48 electrons in a two-dimensional parabolic dot

N = 48 electrons have H = Σ½(pᵢ² + rᵢ²) + ΣV(rᵢⱼ) on ℝ², in oscillator units, with V = 0.5/r for each of 1128 pair distances r. The ratio of the oscillator length to the effective Bohr radius is thus 0.5. E is the ground-state energy.

Bounds are rounded outwards (lower ones down, upper ones up), and the constants in the tangent and Onsager bounds in the safe direction. Gaps come from the printed numbers.

Filling shells gives 2 × 1 + 4 × 2 + 6 × 3 + 8 × 4 + 10 × 5 + 12 × 6 + 6 × 7 = 224 for V = 0, of which 223 is internal. Keeping fractions x of the internal kinetic energy and y of the trap leaves 223√(xy).

Tangent: convexity in r² gives 1/r ≥ 3/(2 × 3.65) − r²/(2 × 3.65³). Over 1128 pairs that uses 48 × 0.5/3.65³ ≤ 0.49356 of the trap, so E ≥ 1 + 223√0.50644 + 846/3.65, at least 391.47.

Pairs: give them 0.05 of the kinetic energy and 0.53 of the trap, as 0.1p²/48 + 0.53r²/96 + 0.5/r each. Its levels are certified to be at least 0.2162 if even and 0.2164 if odd, and the Young diagram [2²⁴] allows the most even pairs, (1128 − 528)/2 = 300. So E ≥ 1 + 223√(0.95 × 0.47) + 300 × 0.2162 + 828 × 0.2164 ≥ 394.04. Giving them everything, as Hall and Post do, yields 338.93.

Onsager: centre a countercharge 48 on the centre of mass, ρ = 0, with surface density ∝ √(4.65² − ρ²). In the plane its potential is at least 36π(1 − ρ²/43.245)/4.65, and its self-energy is 691.2π/4.65. Spreading each electron on a sphere of radius 4.65/√144 costs at most √144/4.65. As field energy is positive, ΣV + 0.56243 × ½Σρᵢ² ≥ 0.5 × (700.473 − 123.871) up to rounding, so E ≥ 1 + 223√0.43757 + 288.301, at least 436.81.

From above, average the C(14, 6) determinants of least quanta at internal frequency Ω. By relative quanta q, with 1/r in units of √(πΩ/2):
q | pairs | ⟨1/r⟩ | product
0 | 56.265 | 1 | 56.265
1 | 231.612 | 1/2 | 115.806
2 | 85.255 | 1/2 | 42.628
3 | 247.005 | 3/8 | 92.627
4 | 74.354 | 3/8 | 27.883
5 | 187.513 | 5/16 | 58.598
6 | 49.679 | 5/16 | 15.525
7 | 109.888 | 35/128 | 30.048
8 | 24.948 | 35/128 | 6.822
9 | 45.068 | 63/256 | 11.091
10 | 7.630 | 63/256 | 1.878
11 | 8.300 | 231/1024 | 1.872
12 | 0.483 | 231/1024 | 0.109
The sum is 461.152, so the energy is 1 + 111.5(Ω + 1/Ω) + 288.984√Ω, and Ω = 0.61 gives E ≤ 477.51.

Relative to the shift 477.51 − 224, the gaps are 34% for the tangent, 33% for pairs and 16% for Onsager, so 436.81 ≤ E ≤ 477.51.

For other N:
N | free | tangent point | tangent bound | radius | Onsager | Ω | upper
24 | 80 | 3 | 128.88 | 3.9 | 136.43 | 0.66 | 153.45
47 | 217 | 3.65 | 378.39 | 4.6 | 421.61 | 0.62 | 461.25
49 | 231 | 3.65 | 404.65 | 4.65 | 452.19 | 0.61 | 493.93
96 | 630 | 4.45 | 1193.96 | 5.6 | 1394.12 | 0.57 | 1489.79